A strict-correlation bound on the ground state of four electrons hopping on 10 sites of a diamond lattice

A finite lattice model has four spin-½ electrons, at most two per site. With coordinates in units of 1/√3, the sites are A (3,2,0), B (1,4,0), C (0,1,1), D (2,3,1), E (3,0,2), F (1,2,2), G (3,4,2), H (2,1,3), J (0,3,3), K (1,0,4). The Coulomb pair energy 36/r is rounded to w = 36, 22, 19, 16, 14, 13, 11 at squared distances r² = 1, 8/3, 11/3, 16/3, 19/3, 8, 32/3. A pair on one site has w = 50. A uniform field, adding 4 per unit of the first coordinate, gives the rounded site energies v = A 12, B 4, C 0, D 8, E 12, F 4, G 12, H 8, J 0, K 4. With n_i counting the particles on site i, the Hamiltonian is Ĥ = T + Σ v_i n_i + W, where W is the total repulsion and T hops with amplitude −t = −15 along the bonds AD, BD, CF, DF, DG, EH, FH, FJ, HK. E₀ is its lowest eigenvalue.

Bounds are rounded outwards (lower ones down, upper ones up). Gaps come from the printed numbers.

The pair energies are
   A  B  C  D  E  F  G  H  J  K
A 50 22 19 36 22 22 22 19 14 13
B    50 19 36 13 22 22 14 19 11
C       50 22 19 36 14 22 22 19
D          50 19 36 36 22 22 14
E             50 22 16 36 14 22
F                50 22 36 36 22
G                   50 19 19 13
H                      50 22 36
J                         50 19
K                            50

Upper bounds. Without hopping, the best configuration (list of occupied sites) is BCJK, with repulsion 19 + 19 + 11 + 22 + 19 + 19 = 109 and site energy 8, so E₀ ≤ 117. A trial vector from diagonalizing 2025 states of least |S_z| gives E₀ ≤ 54.93, with ⟨n⟩ = A 0.25, B 0.58, C 0.29, D 0.61, E 0.19, F 0.43, G 0.27, H 0.45, J 0.31, K 0.62. Gaps are relative to the 62.07 that hopping gains.

Lower bounds. For any potential u, Ĥ = (T + Σ (v_i + u_i) n_i) + (W − Σ u_i n_i). The first part describes free fermions, and is at least the sum of its lowest filled levels, which are rounded down here. The second is classical, and is at least its minimum over the 615 configurations.
1. Take u = 0. The filled levels sum to −2·30.20 − 2·15.81 = −92.02. The classical minimum is 97, at BEGK. So E₀ ≥ 4.98 (gap 80%).
2. Take u = −v, which leaves bare hopping. The filled levels sum to −2·35.72 − 2·23.61 = −118.66. The classical minimum is 109 + 8 = 117, at BCJK. So E₀ ≥ −1.66 (gap 91%).
3. Take the mean field of the trial occupations, Σ_{j≠i} w_ij ⟨n_j⟩ + 25⟨n_i⟩, rounded and shifted: u = (9, 6, 10, 28, 5, 35, 8, 23, 9, 0). The filled levels sum to −2·9.80 − 2·3.68 = −26.96. The classical minimum is 135 − 73 = 62, at ABFH (tied with ABFK, AFGK and CDHJ). So E₀ ≥ 35.04 (gap 32%).
4. Maximize over u, which is Kohn–Sham theory with the strictly correlated functional, and round: u = (2, 3, 2, 26, 2, 26, 2, 22, 1, 0). The filled levels sum to −2·15.21 − 2·5.69 = −41.80. The classical minimum is 112 − 31 = 81, at ABFK (tied with BCGH, BEFK, BFGK, CDHJ, DEFK and DEJK). So E₀ ≥ 39.20 (gap 25%).

Before u is rounded, mixtures of the free ground states and of the classical minima share one density, A 0.24, B 0.50, C 0.38, D 0.50, E 0.18, F 0.50, G 0.24, H 0.39, J 0.45, K 0.62 (uncertified). The determinant of the filled levels is itself a trial state, with energy at most 62.6. The gap of 15.73 has two sources: the trial vector lies 3.58 above step 4's sum of levels and 12.15 above its classical minimum. Eight of the vector's likeliest configurations are
configuration | repulsion W | Σu | W − Σu above its minimum | probability
BDFK | 36 + 22 + 11 + 36 + 14 + 22 = 141 | 55 | 5 | 0.028
BDJK | 36 + 19 + 11 + 22 + 14 + 19 = 121 | 30 | 10 | 0.022
BDHK | 36 + 14 + 11 + 22 + 14 + 36 = 133 | 51 | 1 | 0.022
BCDK | 19 + 36 + 11 + 22 + 19 + 14 = 121 | 31 | 9 | 0.022
BFGK | 22 + 22 + 11 + 22 + 22 + 13 = 112 | 31 | 0 | 0.017
ABFK | 22 + 22 + 13 + 22 + 11 + 22 = 112 | 31 | 0 | 0.017
BDFH | 36 + 22 + 14 + 36 + 22 + 36 = 166 | 77 | 8 | 0.016
BDHJ | 36 + 14 + 19 + 22 + 22 + 22 = 135 | 52 | 2 | 0.015

Changing the hopping, with u optimized anew and each gap relative to that hopping's gain:
t | E₀ ≥, with u = 0 | E₀ ≥, best u | E₀ ≤ | gap
1 | 96.0 | 116.602 | 116.760 | 66%
2 | 93.6 | 115.08 | 116.01 | 94%
8 | 58.9 | 85.53 | 97.77 | 64%
15 | 4.9 | 39.20 | 54.93 | 25%
20 | −34.2 | 4.10 | 19.44 | 16%
80 | −507.9 | −461.33 | −445.66 | 2.8%